Moment hierarchy for the spin-1/2 XY model in a field on the frustrated bilayer kagome lattice, J = (−0.5, 1, 0.6), h = 2.5

Spins 1/2 with Pauli matrices X, Y, Z sit on the infinite frustrated bilayer kagome lattice. Its 2D cell has six sites (A1 to A6), and A3(−1,1) is A3 shifted by (−1,1) cells. Each cell's 27 bonds form three symmetry classes:
class 1, J₁ = −0.5: A1–A3, A1–A3(−1,1), A1–A5, A1–A5(0,1), A2–A4, A2–A4(1,−1), A2–A6, A2–A6(1,0), A3–A5, A3–A5(1,0), A4–A6, A4–A6(0,1) (in a layer, making separate nets)
class 2, J₂ = 1: A1–A4, A2–A3, A5–A6 (rungs, making dimers)
class 3, J₃ = 0.6: A1–A2, A1–A2(−1,1), A1–A6, A1–A6(0,1), A2–A5, A2–A5(1,0), A3–A4, A3–A4(1,−1), A3–A6, A3–A6(1,0), A4–A5, A4–A5(0,1) (diagonals between the layers, making a connected net)
H = Σ J (XᵢXⱼ + YᵢYⱼ) − h Σ Zᵢ counts each bond once, with h = 2.5. Bound the ground-state energy per site, e.

Bounds and proved ranges are rounded outwards (lower ends down, upper ends up). Gaps and percentages come from the printed numbers.

Let t₁, t₂, t₃ be the means of ⟨XX + YY⟩ over each class and m that of ⟨Z⟩ over the sites. Then e = −t₁ + 0.5 t₂ + 1.2 t₃ − 2.5 m. Averaged over spin rotations about z, a bond has ⟨XX⟩ = ⟨YY⟩ = t/2. Squares give a first bound. Products are symmetrized, so that anticommuting strings cancel, and a string outside H is bounded by ±1.
Call A1 site 0 and A3, A5, A5(0,1), A3(−1,1), A4, A2, A6, A6(0,1), A2(−1,1) sites 1 to 9, with T₁ = X₀X₁+X₀X₂+X₀X₃+X₀X₄+Y₀Y₁+Y₀Y₂+Y₀Y₃+Y₀Y₄, T₂ = X₀X₅+Y₀Y₅, T₃ = X₀X₆+X₀X₇+X₀X₈+X₀X₉+Y₀Y₆+Y₀Y₇+Y₀Y₈+Y₀Y₉ and T₄ = Z₀. For V = −2.02 + 0.13 T₁ − 0.24 T₂ − 0.14 T₃ + T₄,
  0 ≤ V² = 4.0804 − 0.5252 T₁ + 0.9696 T₂ + 0.5656 T₃ − 4.04 T₄ + 0.0169 T₁² − 0.0624 T₁T₂ − 0.0364 T₁T₃ + 0.26 T₁T₄ + 0.0576 T₂² + 0.0672 T₂T₃ − 0.48 T₂T₄ + 0.0196 T₃² − 0.28 T₃T₄ + T₄².
On average T₁ = 4t₁, T₂ = t₂, T₃ = 4t₃, T₄ = m, T₁² ≤ 32 + 4t₁, T₁T₂ = 4t₃, T₁T₃ ≥ −16 + 4t₂ + 4t₃, T₁T₄ = 0, T₂² ≤ 4, T₂T₃ = 4t₁, T₂T₄ = 0, T₃² ≤ 32 + 4t₁, T₃T₄ = 0 and T₄² = 1, so −1.686 t₁ + 0.824 t₂ + 1.8672 t₃ − 4.04 m ≥ −7.0612.
Multiplying by 0.5931 gives e ≥ −4.188 + R, with the remainder R = −0.00004 t₁ + 0.01129 t₂ + 0.09257 t₃ − 0.10388 m (rounded away from zero). Since t₁ ≤ 2, t₂ ≥ −2, t₃ ≥ −2 and m ≤ 1, R ≥ −0.31168. So e ≥ −4.4997.

Any state bounds e from above. These repeat a unit along the given cell vectors, perhaps with commuting or disjoint gates on top, so that interval arithmetic can evaluate them on the infinite lattice.
optimized unit | repeated by | e ≤
six unentangled spins | (1,0) (0,1) | −3.2787
six spins with 27 commuting gates exp(−iθSᶻSᶻ), one a bond, in local axes | (1,0) (0,1) | −3.3650
one 12-site cluster | (1,0) (1,−2) | −3.3392
one 12-site cluster joined by three 4-site gates | (1,0) (1,−2) | −3.3578

The matrix ⟨P†Q⟩ over any list of operators is positive semidefinite in every state. A ground state averaged over symmetries keeps its energy, so entries can be equated under translations and 24 point operations, and many vanish or coincide by spin symmetries and time reversal. Optimizing over the remaining entries, or moments, is a semidefinite program, whose dual certificate is verified in interval arithmetic. The list is centred on A1, with 1 included, and reach is the sum of an operator's sites' distances from the centre, in bonds. For example, with A1, A3, A4, A2 as sites 0 to 3, the matrix's real part includes
P \ Q | X₀ | X₁ | X₂ | iZ₀Y₂ | iZ₀Y₃
X₀ | 1 | (1/2)t₁ | (1/2)t₂ | (1/2)t₂ | (1/2)t₃
X₁ | (1/2)t₁ | 1 | (1/2)t₃ | 0 | 0
X₂ | (1/2)t₂ | (1/2)t₃ | 1 | −⟨Z₀Z₂⟩ | 0
iZ₀Y₂ | (1/2)t₂ | 0 | −⟨Z₀Z₂⟩ | 1 | (1/2)t₁
iZ₀Y₃ | (1/2)t₃ | 0 | 0 | (1/2)t₁ | 1

rung | operators added (how many) | moments | e ≥ | relative gap to −3.3650 | uncertified t₁, t₂, t₃, m | seconds
1 | X, Y, Z to reach 1 (30); H's own bond strings to reach 1 (18) | 29 | −3.6391 | 8.1% | 0.95, −1.16, −1.01, 0.36 | <0.1
2 | X, Y, Z to reach 2 (78); H's own bond strings to reach 2 (58) | 154 | −3.6391 | 8.1% | 0.95, −1.16, −1.01, 0.36 | 0.1
3 | other Pauli strings on bonds to reach 1 (63) | 266 | −3.4540 | 2.6% | 0.87, −0.94, −0.88, 0.42 | 0.3
4 | products of spins two steps apart to reach 2 (288) | 1240 | −3.4276 | 1.9% | 0.86, −0.94, −0.87, 0.42 | 3
5 | X, Y, Z to reach 5 (402); H's own bond strings to reach 3 (122); other Pauli strings on bonds to reach 2 (203) | 3641 | −3.4040 | 1.2% | 0.85, −0.93, −0.85, 0.43 | 29

Starting from rung 4's −3.4276, each group of operators is either dropped or extended by one shell, and the extensions' gains were used to choose rung 5:
operators | e ≥ if dropped | next reach (how many) | moments | e ≥ if extended
X, Y, Z | −3.4664 | 3 (162) | 1685 | −3.4152
H's own bond strings | −3.4343 | 3 (122) | 1579 | −3.4253
other Pauli strings on bonds | −3.4448 | 2 (203) | 1535 | −3.4236
products of spins two steps apart | −3.4540 | not run | – | –
Dropping X, Y, Z costs most, 0.0388 or 62% of that rung's gap. Of the extensions that were run, that of X, Y, Z gains most, 0.0124 or 20% of that rung's gap. Adding other Pauli strings on bonds gained 0.1851 at first, but only 0.0172 of that is lost by dropping them now.

Rung 5 raises the −4.4997 worked out above to −3.4040, with a separate certificate that isn't printed. So −3.4040 ≤ e ≤ −3.3650, which is 0.0863 to 0.1253 below the unentangled state's −3.2787. Minimizing and maximizing a mean under rung 4 and e ≤ −3.3650 bounds it too.
symmetry-averaged mean | rung 5, uncertified | best trial state | proved range
t₁ | 0.849 | 0.835 | 0.703 to 0.985
t₂ | −0.926 | −0.897 | −1.139 to −0.725
t₃ | −0.855 | −0.839 | not run
m | 0.426 | 0.430 | 0.277 to 0.570
XX on A1–A3(−1,0) (2 steps) | 0.384 | not run | 0.285 to 0.469
XX on A1–A1(0,1) (2 steps) | 0.383 | not run | 0.286 to 0.469
XX on A1–A1(1,0) (3 steps) | 0.376 | not run | 0.188 to 0.529
XX on A1–A4(1,0) (3 steps) | −0.377 | not run | not run
XX on A1–A1(1,1) (4 steps) | 0.369 | not run | not run

At other values of h, rung 4 and a state with commuting gates, its repeating unit and angles chosen afresh for each row, give these bounds, beside the rung's uncertified means:
h | e ≥ | e ≤ | relative gap | t₁ | t₂ | t₃ | m | XX on A1–A3(−1,0)
1 | −2.9836 | −2.9170 | 2.3% | 1.02 | −1.13 | −1.03 | 0.17 | 0.46
1.5 | −3.0893 | −3.0231 | 2.2% | 0.98 | −1.08 | −0.99 | 0.25 | 0.45
2 | −3.2372 | −3.1722 | 2.0% | 0.93 | −1.02 | −0.94 | 0.34 | 0.42
3 | −3.6605 | −3.6023 | 1.6% | 0.78 | −0.84 | −0.78 | 0.51 | 0.36
3.5 | −3.9367 | −3.8848 | 1.3% | 0.68 | −0.72 | −0.68 | 0.60 | 0.31
4.5 | −4.6223 | −4.5911 | 0.68% | 0.41 | −0.43 | −0.41 | 0.78 | 0.20